Delsarte–Yudin bounds for 200 particles on the sphere S⁶ with the Riesz repulsion 1/√r

N = 200 classical particles lie on the unit sphere in ℝ⁷, and r is the chord between two. The energy E sums 1/√r over all 19900 pairs, and E₀ is its minimum.

Bounds are rounded outwards (lower ones down, upper ones up). Gaps come from the printed bounds, and shares of the gap are rounded so that they add up.

With t = x·y = 1 − r²/2, a pair has f(t) = 1/(2 − 2t)^(1/4). The zonal polynomials of S⁶ are P₁ = t, P₂ = (7t² − 1)/6, P₃ = (3t³ − t)/2, P₄ = (33t⁴ − 18t² + 1)/16, P₅ = (143t⁵ − 110t³ + 15t)/48, P₆ = (143t⁶ − 143t⁴ + 33t² − 1)/32, … By the addition theorem, each structure factor S_k = 1 + (1/100) Σ_pairs P_k(t) is a sum of squares. For h = Σ c_k P_k,
E = 20000 c₀ − 100 h(1) + Σ_pairs (f − h) + 100 Σ_(k≥1) c_k S_k,
so E₀ ≥ 20000 c₀ − 100 h(1) if h ≤ f and c₁, c₂, … ≥ 0.

Where should h touch f? The uniform moments are ⟨t^j⟩ = 0, 1/7, 0, 1/21, 0, 5/231, 0, 5/429, … If S₁ to S_m vanished, a particle's 199 partners would have Σ t^j = 200⟨t^j⟩ − 1 = −1, 193/7, −1, 179/21, −1, 769/231, −1, 571/429, … up to j = m. Rule m, the Gauss or Radau quadrature for these sums, puts w partners at each root t of a polynomial. As f's derivatives are nonnegative, its Hermite interpolant there is an h ≤ f. Each has c_k ≥ 0, and proves E₀ ≥ 100 Σ w f. The last column is the rule's own 1 + Σ w P_(m+1)(t), which no real configuration can make negative. All entries are calculated from the unrounded t and w.
m | polynomial | t (w) | f(t) | lower bound | S_(m+1)
1 | 199t + 1 | −0.005 (199) | 0.8398 | 16712 | −32
2 | (t + 1)(231t − 31) | −1 (24.43), 0.134 (174.57) | 0.7071, 0.8717 | 16945 | −35
3 | 224t² + 7t − 31 | −0.388 (96.67), 0.357 (102.33) | 0.7747, 0.9389 | 17097.5 | −9.6
4 | (t + 1)(279t² − 48t − 31) | −1 (5.31), −0.258 (114.79), 0.430 (78.9) | 0.7071, 0.7940, 0.9679 | 17126.1 | −9.8
5 | 495t³ + 63t² − 151t − 7 | −0.598 (37.93), −0.046 (109.39), 0.516 (51.68) | 0.7479, 0.8315, 1.008 | 17144.34 | −2.8
6 | (t + 1)(297t³ − 18t² − 81t + 2) | −1 (1.35), −0.505 (51.64), 0.025 (101.77), 0.541 (44.23) | 0.7071, 0.7592, 0.8462, 1.022 | 17147.46 | −1.3
7 | 363t⁴ + 231t³ − 135t² − 63t + 4 | −0.810 (6.42), −0.433 (55.85), 0.057 (94.99), 0.549 (41.74) | 0.7249, 0.7686, 0.8534, 1.026 | 17148.096 | 3.0
At m = 8, the rule has a root outside (−1, 1). Rule 7 has S₉ = 3.4, S₁₀ = −1.1, S₁₁ = −0.48, S₁₂ = 2.0, S₁₃ = 1.3.

For an explicit h of degree 5, round the nodes to −0.6, −0.6, 0, 0, 0.5, 0.5 (doubled where h is tangent). Calculated unrounded and shown to 6 decimals, f's divided differences are
order 0: 0.747674, 0.747674, 0.840896, 0.840896, 1, 1
order 1: 0.116824, 0.15537, 0.210224, 0.318207, 0.5
order 2: 0.064243, 0.091423, 0.215966, 0.363586
order 3: 0.0453, 0.113221, 0.295239
order 4: 0.061746, 0.165471
order 5: 0.094296
h = 0.747674 + 0.116824(t + 0.6) + 0.064243(t + 0.6)² + 0.0453(t + 0.6)²t + 0.061746(t + 0.6)²t² + 0.094296(t + 0.6)²t²(t − 0.5)
= 0.840896 + 0.210224t + 0.123859t² + 0.096764t³ + 0.127753t⁴ + 0.094296t⁵
= 0.864674 + 0.256766 P₁ + 0.165893 P₂ + 0.112866 P₃ + 0.061941 P₄ + 0.031652 P₅.
Here f − h = (t + 0.6)²t²(t − 0.5)² f⁽⁶⁾(ξ)/720 ≥ 0, h(1) = 1.493792 and E₀ ≥ 17144.1.

Rule 7 violates S₁₀ ≥ 0. Linear programs go further, with h ≤ f proved in interval arithmetic.
degree | k > 7 held at S_k ≈ 0 | nearest shells t (w) with w ≥ 0.01, uncertified | lower bound | next S_k ≤ −0.002 (k ≤ 24) | seconds
10 | 10 | −0.41 (54.26), 0.062 (93.36), 0.55 (41.47) | 17148.136 | S₁₁ = −1.4 | 0.06
11 | 10, 11 | −0.284 (38.25), 0.079 (86.16), 0.552 (40.84) | 17148.211 | – | 0.06

The best of 85 numerical descents has, numerically, 99 kinds of site, with t from −1 to 0.707. Its verified energy gives 17148.211 ≤ E₀ ≤ 17149.063. Random positions average 17235.81, so the correlation energy (the amount that the upper bound saves) is 86.75. Relative to the correlation energy, the gap is 504% at degree 1, 235% at 2, 59% at 3, 26% at 4, 5.4% at 5, 1.8% at 6, 1.1% at 7, 1.1% at 10 and 0.98% at 11.

Of the remaining gap of 0.852, Σ (f − h) supplies 60.8% (all shares are uncertified, and from unrounded values). Here the trial's pairs are assigned to the relaxed optimum's nearest shell in t:
r | partners, relaxed | partners, trial | share of gap
0.947 | 40.8 | 42.12 | 44.4%
1.357 | 86.2 | 89.18 | 11.7%
1.603 | 38.3 | 26.79 | 0.6%
1.762 | 31.4 | 39.86 | 0.5%
1.950 | 2.34 | 1.05 | 3.6%
The S_k supply 39.2%. Forbidding P_k at degree 11 adds the last column to the relative gap. A 0 means zero within the solvers' tolerance.
k | c_k | relaxed S_k | trial S_k | share of gap | loss
1 | 0.259 | 0 | 5.1×10⁻¹¹ | under 0.1% | 2200%
2 | 0.174 | 0 | 8.4×10⁻⁵ | 0.2% | 424%
3 | 0.125 | 0 | 0.00011 | 0.2% | 181%
4 | 0.0844 | 0 | 0.0068 | 6.7% | 51%
5 | 0.0489 | 0 | 0.0019 | 1.1% | 20%
6 | 0.0218 | 0 | 0.064 | 16.3% | 3.5%
7 | 0.00573 | 0 | 0.057 | 3.8% | 0.45%
8 | 0 | 3.5 | 4.3 | 0% | 0
9 | 0 | 2.1 | 0.073 | 0% | 0
10 | 0.000921 | 0 | 0.94 | 10.2% | 0.074%
11 | 0.000900 | 0 | 0.067 | 0.7% | 0.086%

No slack term can exceed the gap, so a ground state has every r ≥ 0.17 (by interval bounds on the last f − h; the trial's least is 0.766) and S₁ ≤ 0.852/(100c₁) ≤ 0.033, or |Σx| ≤ 2.6.